One electron on the bare nuclei of C₄H₃NO (SMILES C=C=CN=C=O)

The 9 nuclei of C₄H₃NO are fixed by this idealized Z-matrix, in bohr and degrees:
C1
C2 C1 2.45
C3 C2 2.45 C1 180
N4 C3 2.6 C2 118
C5 N4 2.2 C3 113 C2 180
O6 C5 2.2 N4 180
H7 C1 2.05 C2 121 N4 180
H8 C1 2.05 C2 120 H7 180
H9 C3 2.05 C2 120 N4 180
One nonrelativistic electron in ℝ³ has H = −½Δ − Σ Zᵢ/rᵢ in atomic units. We enclose the deepest levels of this ion, C₄H₃NO⁴¹⁺.

Bounds are rounded outwards (lower ones down, upper ones up). Percentages come from the printed numbers.

Near a nucleus Z, the other 8 attract by Φ + U₁ + U₂ + …, where the multipole Uₗ has the angular mean square (Mₗrˡ)²/(2l+1), so M₁ is the field. Its 1s level should be near e = −Z²/2 − Φ. Distances are shown rounded, but all sums use them unrounded.
C1: Φ = 6/2.45 + 6/4.9 + 7/6.54 + 6/8.57 + 8/10.7 + 2×1/2.05 + 1/6.19 ≈ 7.331, so e ≈ −25.331. The fields, 1.0 from C2, 0.25 from C3, 0.24 from H7, 0.24 from H8 and 4 more, combine to M₁ = 1.34; M₂ = 0.496 and M₃ = 0.245.
C2: Φ = 2×6/2.45 + 7/4.33 + 6/6.23 + 8/8.28 + 1/3.92 + 2×1/3.90 ≈ 9.212, so e ≈ −27.212. The fields, 1.0 from C1, 1.0 from C3, 0.37 from N4, 0.15 from C5 and 4 more, combine to M₁ = 0.574; M₂ = 0.938 and M₃ = 0.021.
C3: Φ = 6/4.9 + 6/2.45 + 7/2.6 + 6/4.01 + 8/5.92 + 1/6.21 + 1/6.19 + 1/2.05 ≈ 10.024, so e ≈ −28.024. The fields, 1.0 from N4, 1.0 from C2, 0.37 from C5, 0.25 from C1 and 4 more, combine to M₁ = 0.991; M₂ = 0.667 and M₃ = 0.312.
N4: Φ = 6/6.54 + 6/4.33 + 6/2.6 + 6/2.2 + 8/4.4 + 1/8.24 + 1/7.16 + 1/4.08 ≈ 9.663, so e ≈ −34.163. The fields, 1.2 from C5, 0.89 from C3, 0.41 from O6, 0.32 from C2 and 4 more, combine to M₁ = 1.45; M₂ = 0.735 and M₃ = 0.355.
C5: Φ = 6/8.57 + 6/6.23 + 6/4.01 + 7/2.2 + 8/2.2 + 1/10.1 + 1/9.34 + 1/4.55 ≈ 10.403, so e ≈ −28.403. The fields, 1.7 from O6, 1.4 from N4, 0.37 from C3, 0.15 from C2 and 4 more, combine to M₁ = 0.506; M₂ = 1.48 and M₃ = 0.048.
O6: Φ = 6/10.7 + 6/8.28 + 6/5.92 + 7/4.4 + 6/2.2 + 1/12.1 + 1/11.5 + 1/5.88 ≈ 6.958, so e ≈ −38.958. The fields, 1.2 from C5, 0.36 from N4, 0.17 from C3, 0.088 from C2 and 4 more, combine to M₁ = 1.93; M₂ = 0.684 and M₃ = 0.279.

Cutting space into disjoint balls and their exterior, with Neumann conditions, lowers every level. For a nucleus alone in a ball of radius d, the slopes of hydrogen's regular s and p solutions at Zd give floors, in units of Z²: O (d = 1) has its first two levels above −0.501×64 and −0.159×64; N (d = 0.8) has its first two levels above −0.503×49 and −0.181×49; C (d = 0.8) has its first two levels above −0.509×36 and −0.193×36; H (d = 0.6) has no level under −2.557. In C5's ball the others attract by at most Σ Z/(distance − 0.8) ≈ 6/7.77 + 6/5.43 + 6/3.21 + 7/1.4 + 8/1.4 + 1/9.33 + 1/8.54 + 1/3.75, which rounds up to 15.0. The exterior's potential is harmonic, so it is lowest on some ball's surface. For each ball, here are that attraction, the floors under its first two levels, and the floor under the potential on its surface.
ball | others | first | second | surface
C1 | 9.7 | −28.1 | −16.7 | −17.2
C2 | 12.4 | −30.8 | −19.4 | −19.9
C3 | 13.6 | −32.0 | −20.6 | −21.1
N4 | 13.2 | −37.9 | −22.1 | −22.0
C5 | 15.0 | −33.4 | −22.0 | −22.5
O6 | 10.2 | −42.3 | −20.4 | −18.2
H9 (the worst H) | 12.4 | −15.0 | – | −14.1
So at most 6 levels lie under ρ = −22.5, set by C5's surface, and the ground energy is at least −42.3, against −882 for the united atom.

With that count, Temple's lower bound lies about σ²/(−22.5 − e) under the energy of a trial function with variance σ². A plain 1s has σ² ≈ M₁²/Z² + 9M₂²/2Z⁴ + 45M₃²/Z⁶. The factor 1 + Σ Uₗ(1/(lZ²) + r/((l+1)Z)), over l ≤ L, cancels those multipoles and gains about 9M₁²/4Z⁴ + 15M₂²/2Z⁶ + 525M₃²/8Z⁸.
C1: σ² ≈ 1.34²/36 + 0.496²/288 + 0.245²/1037 ≈ 0.051, and with every remainder bounded it is at most 0.051, costing 0.051/2.83 = 0.018. Polarizing gains 0.0031 + 4.0×10⁻⁵ + 2.3×10⁻⁶, and leaves σ² ≤ 0.0015, 0.00021, 0.00012 for L = 1, 2, 3.
C2: σ² ≈ 0.574²/36 + 0.938²/288 + 0.021²/1037 ≈ 0.012, and with every remainder bounded it is at most 0.013, costing 0.013/4.71 = 0.0028. Polarizing gains 0.00057 + 0.00014 + 1.7×10⁻⁸, and leaves σ² ≤ 0.0033, 3.6×10⁻⁵, 3.5×10⁻⁵ for L = 1, 2, 3.
C3: σ² ≈ 0.991²/36 + 0.667²/288 + 0.312²/1037 ≈ 0.029, and with every remainder bounded it is at most 0.030, costing 0.030/5.52 = 0.0054. Polarizing gains 0.0017 + 7.2×10⁻⁵ + 3.8×10⁻⁶, and leaves σ² ≤ 0.0018, 0.00018, 4.7×10⁻⁵ for L = 1, 2, 3.
N4: σ² ≈ 1.45²/49 + 0.735²/534 + 0.355²/2614 ≈ 0.044, and with every remainder bounded it is at most 0.045, costing 0.045/11.7 = 0.0038. Polarizing gains 0.0020 + 3.4×10⁻⁵ + 1.4×10⁻⁶, and leaves σ² ≤ 0.0012, 0.00011, 4.0×10⁻⁵ for L = 1, 2, 3.
C5: σ² ≈ 0.506²/36 + 1.48²/288 + 0.048²/1037 ≈ 0.015, and with every remainder bounded it is at most 0.016, costing 0.016/5.90 = 0.0027. Polarizing gains 0.00044 + 0.00035 + 9.0×10⁻⁸, and leaves σ² ≤ 0.0082, 0.00016, 0.00016 for L = 1, 2, 3.
O6: σ² ≈ 1.93²/64 + 0.684²/910 + 0.279²/5825 ≈ 0.059, and with every remainder bounded it is at most 0.059, costing 0.059/16.5 = 0.0036. Polarizing gains 0.0020 + 1.3×10⁻⁵ + 3.0×10⁻⁷, and leaves σ² ≤ 0.00074, 5.7×10⁻⁵, 3.7×10⁻⁵ for L = 1, 2, 3.

Lehmann's method treats the 6 functions together: if (H−λ)(H−ρ) is negative on the span of m of them, m levels lie between λ and ρ. Terms between sites are bounded by Cauchy–Schwarz. This and Ritz's upper bounds take 0.7 s of interval arithmetic. The table has each level's enclosure without polarization, its widths before rounding as L grows, and the best enclosure.
level | near | L=0 | widths at L=1, 2, 3 | best | width/Φ
1 | O6 | [−38.9612, −38.9575] | 4×10⁻⁵, 3×10⁻⁶, 2×10⁻⁶ | [−38.959666, −38.959663] | 4×10⁻⁵%
2 | N4 | [−34.1670, −34.1631] | 0.0001, 9×10⁻⁶, 3×10⁻⁶ | [−34.165157, −34.165152] | 5×10⁻⁵%
3 | C5 | [−28.4059, −28.4032] | 0.001, 4×10⁻⁵, 4×10⁻⁵ | [−28.40411, −28.40406] | 0.0005%
4 | C3 | [−28.0295, −28.0241] | 0.0003, 3×10⁻⁵, 1×10⁻⁵ | [−28.02592, −28.02590] | 0.0002%
5 | C2 | [−27.2148, −27.2121] | 0.0007, 1×10⁻⁵, 1×10⁻⁵ | [−27.21286, −27.21284] | 0.0002%
6 | C1 | [−25.349, −25.330] | 0.0005, 7×10⁻⁵, 4×10⁻⁵ | [−25.33387, −25.33382] | 0.0007%

The C levels spread over at least 3.07, from C5 up to C1. To more digits C1's e is in [−25.3306512, −25.3306511], so level 6 lies between 0.00316 and 0.00322 below it. The balls' −42.3 was 8.6% too low.